From D towards DQG, one inequality at a time: trisilane (H₃SiSiH₂SiH₃) with Si–Si at 3.3 Å, (8e, 8o)

The model geometry is C2v, with these bond lengths in Å: Si1–Si2, Si2–Si3 2.31; Si1–H1, Si1–H2, Si3–H7, Si3–H8 1.47; Si1–H3, Si3–H6 1.46; Si2–H4, Si2–H5 1.47. Angles: Si3–Si2–Si1 116°, H4–Si2–Si1 109°, H3–Si1–Si2 114°, H1–Si1–Si2 112°. Dihedrals: H1–Si1–Si2–Si3 −59°, Si3–Si2–Si1–H3 180°, H4–Si2–Si1–H3 about −57°. From there Si1–Si2 and Si2–Si3 are set to 3.3 Å, the pieces moving rigidly. H is the Coulomb Hamiltonian of 8 electrons in the 8 natural orbitals of a ¹A₁ CASSCF/6-31G solution, with 21 inner orbitals (9 a₁, 2 a₂, 4 b₁, 6 b₂) kept full. This finite model is defined by its integrals in double precision, and its lower bounds say nothing about the continuum.

Orbitals (C2v labels; main atomic weights):
1 (b₂), 2 (a₁): σ(Si1–H3, Si3–H6); H3/H6 1s 51%, Si1/Si3 3p 35%
3 (a₁): σ(Si–Si); Si2 3p 37%, Si1/Si3 3p 34%
4 (b₂): σ(Si–Si); Si1/Si3 3p 47%, Si2 3p 42%
5 (a₁): σ*(Si–Si); Si1/Si3 3p 44%, Si2 3p 22%, Si2 3s 16%
6 (b₂): σ*(Si–Si); Si2 3p 58%, Si1/Si3 3p 29%
7 (a₁): σ*(Si1–H3, Si3–H6); H3/H6 1s 44%, Si1/Si3 3p 41%
8 (b₂): σ*(Si1–H3, Si3–H6); H3/H6 1s 45%, Si1/Si3 3p 42%

The determinant Φ with occupations |22220000⟩ lies at −871.1166 hartree. E is H's lowest singlet eigenvalue, in millihartree (mEh) from there, and −E will be called the correlation energy. Starting from the D lower bound, how much does each short violated inequality of type Q or G buy?

Energy bounds are rounded outwards (lower ones down, upper ones up). The gaps and percentages that follow come from the printed numbers.

⟨H⟩ is linear in the one- and two-electron density matrices (the moments), so its minimum under conditions that every state obeys is a lower bound, here certified in interval arithmetic. The minimizing moments are called the optimum. With annihilators a, occupations n = a†a and their total N, ⟨B†B⟩ ≥ 0 for any linear combination B of monomials aa (D), a†a† (Q) or a†a (G). The moments are spin-invariant, and obey the sum rules ⟨X(N − 8)⟩ = ⟨XS_z⟩ = 0 for X = 1 or a†a.

Full CI (900 ¹A₁ functions) gives a state Ψ with the leading weights |22220000⟩ 0.843, |22111100⟩ 0.054, |22022000⟩ 0.027, |22202000⟩ 0.026, |22200200⟩ 0.018, |11220011⟩ 0.0078 and occupations 1.977, 1.977, 1.873, 1.841, 0.177, 0.110, 0.022, 0.022. Ψ proves E ≤ −87.80 and is numerically exact, so a lower bound's gap to that is its own slack. D gives E ≥ −4152.1, a gap of 4629% of the correlation energy, and DQG gives E ≥ −91.50 (4.2%, in 0.6 s). Each step below finds a few monomials that expose a violation in the last optimum, imposes the condition on all their combinations (a small block of its matrix), and minimizes again. Progress is given as a share of the way from D to DQG. Moments are uncertified, and those of the D optimum include the occupations 3.973, 3.972, 0.003, 0.001, 0.000, 0.001, 0.024, 0.024.

Step 1. The optimum violates G on orbitals 1, 2 [σ(Si1–H3, Si3–H6)]. Take B₁ = a†₂↑a₁↓ and B₂ = a†₁↑a₂↓.
rounded mean of | Ψ | D
B₁†B₁ = n₁↓(1−n₂↑) = n₁↓ − n₁↓n₂↑ | 0.006 | −0.973
B₂†B₂ = (1−n₁↑)n₂↓ = n₂↓ − n₁↑n₂↓ | 0.006 | −0.973
B₁†B₂ = a†₁↓a₂↑a†₁↑a₂↓ = −a†₁↑a†₁↓a₂↓a₂↑ | −0.005 | 4.932
The last column's −0.973 for B₁ is already impossible, and the cross term makes it worse. For B = B₁ − B₂, ⟨B†B⟩ = −0.973 − 0.973 − 2×4.932 = −11.810, against 0.022 in Ψ. Then E ≥ −3069.4, up by 1082.7, and 27% of the way.

Step 2. The optimum violates G on orbitals 1, 2 [σ(Si1–H3, Si3–H6)] and 3, 4 [σ(Si–Si)]. Take B₁ = a†₃↑a₁↓ and B₂ = a†₄↑a₂↓.
rounded mean of | Ψ | after step 1
B₁†B₁ = n₁↓(1−n₃↑) = n₁↓ − n₁↓n₃↑ | 0.063 | 0.005
B₂†B₂ = n₂↓(1−n₄↑) = n₂↓ − n₂↓n₄↑ | 0.078 | −0.316
B₁†B₂ = a†₁↓a₃↑a†₄↑a₂↓ = −a†₁↓a†₄↑a₃↑a₂↓ | 0.000 | −1.076
The last column's −0.316 for B₂ is already impossible, and the cross term makes it worse. For B = B₁ + B₂, ⟨B†B⟩ = 0.005 − 0.316 − 2×1.076 = −2.463, against 0.141 in Ψ. Then E ≥ −2959.4, up by 110.0, and 29% of the way.

Step 3. The optimum violates G on orbitals 2 [σ(Si1–H3, Si3–H6)] and 5 [σ*(Si–Si)]. For B = a†₂↑a₅↓, B†B = (1−n₂↑)n₅↓ = n₅↓ − n₂↑n₅↓ has the mean 0.002 in Ψ, but −1.903 in that optimum. Then E ≥ −2923.4, up by 36.0, and 30% of the way.

Step 4. The optimum violates G on orbitals 1 [σ(Si1–H3, Si3–H6)] and 5 [σ*(Si–Si)]. For B = a†₁↑a₅↓, B†B = (1−n₁↑)n₅↓ = n₅↓ − n₁↑n₅↓ has the mean 0.002 in Ψ, but −1.186 in that optimum. Then E ≥ −2605.5, up by 317.9, and 38% of the way.

Step 5. The optimum violates Q on orbitals 1, 2 [σ(Si1–H3, Si3–H6)]. For B = a†₁↑a†₂↓, B†B = (1−n₁↑)(1−n₂↓) = 1 − n₁↑ − n₂↓ + n₁↑n₂↓ has the mean 0.005 in Ψ, but −0.673 in that optimum. Then E ≥ −2539.1, up by 66.4, and 40% of the way.

Step 6. The optimum violates G on orbitals 1, 2 [σ(Si1–H3, Si3–H6)]. For B = a†₂↑a₁↑, B†B = n₁↑(1−n₂↑) = n₁↑ − n₁↑n₂↑ has the mean 0.011 in Ψ, but −0.856 in that optimum. Then E ≥ −2342.6, up by 196.5, and 45% of the way.

Step 7. The optimum violates G on orbitals 1, 2 [σ(Si1–H3, Si3–H6)], 4 [σ(Si–Si)] and 5 [σ*(Si–Si)]. Take B₁ = a†₅↓a₄↓ and B₂ = a†₁↑a₂↑.
rounded mean of | Ψ | after step 6
B₁†B₁ = n₄↓(1−n₅↓) = n₄↓ − n₄↓n₅↓ | 0.877 | −0.065
B₂†B₂ = (1−n₁↑)n₂↑ = n₂↑ − n₁↑n₂↑ | 0.011 | −0.154
B₁†B₂ = a†₄↓a₅↓a†₁↑a₂↑ = a†₁↑a†₄↓a₅↓a₂↑ | 0.000 | 0.770
The last column's −0.154 for B₂ is already impossible, and the cross term makes it worse. For B = B₁ − B₂, ⟨B†B⟩ = −0.065 − 0.154 − 2×0.770 = −1.759, against 0.888 in Ψ. Then E ≥ −2234.2, up by 108.4, and 47% of the way.

Step 8. The optimum violates G on orbitals 1, 2 [σ(Si1–H3, Si3–H6)] and 4 [σ(Si–Si)]. Take B₁ = a†₂↑a₄↑ and B₂ = a†₂↑a₁↑.
rounded mean of | Ψ | after step 7
B₁†B₁ = (1−n₂↑)n₄↑ = n₄↑ − n₂↑n₄↑ | 0.010 | 0.134
B₂†B₂ = n₁↑(1−n₂↑) = n₁↑ − n₁↑n₂↑ | 0.011 | 0.000
B₁†B₂ = (1 − n₂↑)a†₄↑a₁↑ | 0.000 | −0.796
In the last column B₂ has a mean square of about zero, which by Cauchy–Schwarz leaves no room for such a cross term. For B = B₁ + B₂, ⟨B†B⟩ = 0.134 + 0.000 − 2×0.796 = −1.458, against 0.021 in Ψ. Then E ≥ −2220.6, up by 13.6, and 48% of the way.

Step 9. The optimum violates G on orbitals 3, 4 [σ(Si–Si)] and 5 [σ*(Si–Si)]. Take B₁ = a†₅↑a₄↑ and B₂ = a†₃↑a₄↑.
rounded mean of | Ψ | after step 8
B₁†B₁ = n₄↑(1−n₅↑) = n₄↑ − n₄↑n₅↑ | 0.877 | 0.116
B₂†B₂ = (1−n₃↑)n₄↑ = n₄↑ − n₃↑n₄↑ | 0.058 | −0.055
B₁†B₂ = −n₄↑a†₃↑a₅↑ | −0.001 | −0.711
The last column's −0.055 for B₂ is already impossible, and the cross term makes it worse. For B = B₁ + B₂, ⟨B†B⟩ = 0.116 − 0.055 − 2×0.711 = −1.361, against 0.933 in Ψ. Then E ≥ −2185.5, up by 35.1, and 48% of the way.

Step 10. The optimum violates G on orbitals 1, 2 [σ(Si1–H3, Si3–H6)] and 5, 6 [σ*(Si–Si)]. Take B₁ = a†₅↓a₆↓ and B₂ = a†₂↑a₁↑.
rounded mean of | Ψ | after step 9
B₁†B₁ = (1−n₅↓)n₆↓ = n₆↓ − n₅↓n₆↓ | 0.050 | 0.067
B₂†B₂ = n₁↑(1−n₂↑) = n₁↑ − n₁↑n₂↑ | 0.011 | 0.000
B₁†B₂ = a†₆↓a₅↓a†₂↑a₁↑ = a†₂↑a†₆↓a₅↓a₁↑ | 0.000 | 0.597
In the last column B₂ has a mean square of about zero, which by Cauchy–Schwarz leaves no room for such a cross term. For B = B₁ − B₂, ⟨B†B⟩ = 0.067 + 0.000 − 2×0.597 = −1.127, against 0.061 in Ψ. Then E ≥ −2114.9, up by 70.6, and 50% of the way.

Some later steps, taken in the same way:
step | type | the block's lowest eigenvalue | E ≥ | of the way | gap over −E
15 | G | −0.38 | −1998.1 | 53% | 2176%
20 | G | −0.38 | −1876.2 | 56% | 2037%
30 | G | −0.44 | −1662.0 | 61% | 1793%
40 | G | −0.34 | −1518.5 | 65% | 1629%

At step 10, withdrawing the block of step 1, 2, 3, 4, 5, 6, 7, 8, 9 or 10 would cost 256.9, 205.2, under 0.1, under 0.1, 472.7, under 0.1, 94.6, 5.5, 25.0 or 70.6 mEh. After step 40, the whole matrices still have an eigenvalue of −1.2 in Q and −4.7 in G.